Bottom of the lowest band, from local energies, in a simple cubic lattice with space group Pa3̄

A particle in the infinite continuum has H = −∇² + V, where

V = −0.3 C₁
C₁ = cos(2x + y) − cos(2x − y) + cyclic

Lengths are in units of a/2π and energies of (2πħ/a)²/2m, for a cube of side a. Reciprocal vectors G = (h, j, l) have integer entries, and |G|² = h² + j² + l². Bound the least energy E₀, which is measured from V's mean. “+ cyclic” adds the two images, under x → y → z → x, of all the terms before it in its sum.

Bounds and percentage ranges are rounded outwards (lower limits down, upper ones up). Percentages come from the printed numbers.

Term by term V ≥ −(0.3×6) = −1.8, and subdividing the cell proves V ≥ v = −1.39. To improve on E₀ ≥ −1.39, write H = (∇ + ∇S)†·(∇ + ∇S) + ε, with S real and periodic. Here ε = V + ∇²S − |∇S|² is the local energy of exp(−S). The first term is nonnegative and annihilates exp(−S), so min ε ≤ E₀ ≤ max ε (Barta).

Build S from C₁. Each symmetrized wave C below has −∇²C = tC, so its coefficient in ∇Cᵢ·∇Cⱼ is that in CᵢCⱼ times (tᵢ + tⱼ − t)/2.

wave | t | size at most
C₁ | 5 | 6
C₂ = cos 2x + cos 2y + cos 2z | 4 | 3
C₃ = sin 2x cos y sin z + cyclic | 6 | 3
C₄ = cos 3x sin y sin 2z + cyclic | 14 | 3
C₅ = cos 4x + cos 4y + cos 4z | 16 | 3
C₆ = cos(4x + 2y) + cos(4x − 2y) + cyclic | 20 | 6

C₁² = 3 − C₂ + 4 C₃ − 4 C₄ − C₅ + (1/2) C₆, so |∇C₁|² = 15 − 3 C₂ + 8 C₃ + 8 C₄ + 3 C₅ − (5/2) C₆

For S = s₁C₁, ε has mean −15 s₁², and its terms include C₁ times −0.3 − 5 s₁.

The coefficient −0.06 would make ∇²S cancel V. Taking just that, S = −0.06 C₁ gives
ε = −0.054 + 0.0108 C₂ − 0.0288 C₃ − 0.0288 C₄ − 0.0108 C₅ + 0.009 C₆.
The waves add up to at most 0.29160 in size, so E₀ ≥ −0.3456.

Tuned for the true minimum, S = −0.057 C₁ gives
ε = −0.048735 − 0.015 C₁ + 0.009747 C₂ − 0.025992 C₃ − 0.025992 C₄ − 0.009747 C₅ + 0.0081225 C₆.
At (π/2, π/2, π/2), ε ≈ −0.1560, and subdivision proves −0.1634 ≤ ε ≤ 0.070 everywhere.

Since min ε is concave in S, it can be maximized numerically, and then proved by subdivision. The listed waves join S in order of their terms' sizes in the last ε above. The shortfall is measured from the upper end of −0.054042 ≤ E₀ ≤ −0.054041, which Ritz's method and a Schur complement give in 599 fully symmetric functions (the ground state is positive, so it has that symmetry).

waves in S | rounded coefficient of C₁ | E₀ ≥ | relative shortfall | time
C₁ | −0.057 | −0.1634 | 202% | 72 ms
+ C₃, C₄ | −0.055 | −0.1631 | 202% (little gain) | 0.9 s
+ C₂, C₅, C₆ | −0.060 | −0.0607 | 12% | 0.6 s
+ 6 more from the previous row's ε | −0.060 | −0.0580 | 7.3% | 0.9 s
+ 12 more from the previous row's ε | −0.060 | −0.05447 | 0.79% | 1.2 s

Second-order perturbation theory gives −0.3²×3/5 ≈ −0.05400, which is provably too high, by 0.075% to 0.078% of |E₀|.

Scale V by λ, and compare the first row's bound and relative shortfall with those of the Schur complement on the 4 functions of least t, which lowers λV among the rest to a floor proved afresh for each λ. Barta's bounds use the unrounded coefficients.

λ | E₀ at most | floor of λV | rounded coefficient in S | Barta | Schur
0.25 | −0.003375169 | −0.347 | −0.015 | −0.01077 (219%) | −0.003375265 (0.0028%)
1 | −0.054041 | −1.39 | −0.057 | −0.1634 (202%) | −0.05416 (0.22%)
4 | −0.867 | −5.55 | −0.17 | −1.843 (113%) | −1.203 (39%)
16 | −10.4 | −22.2 | −0.42 | −13.0 (25%) | −20.0 (92%)

Barta's bound is the higher only at λ = 16.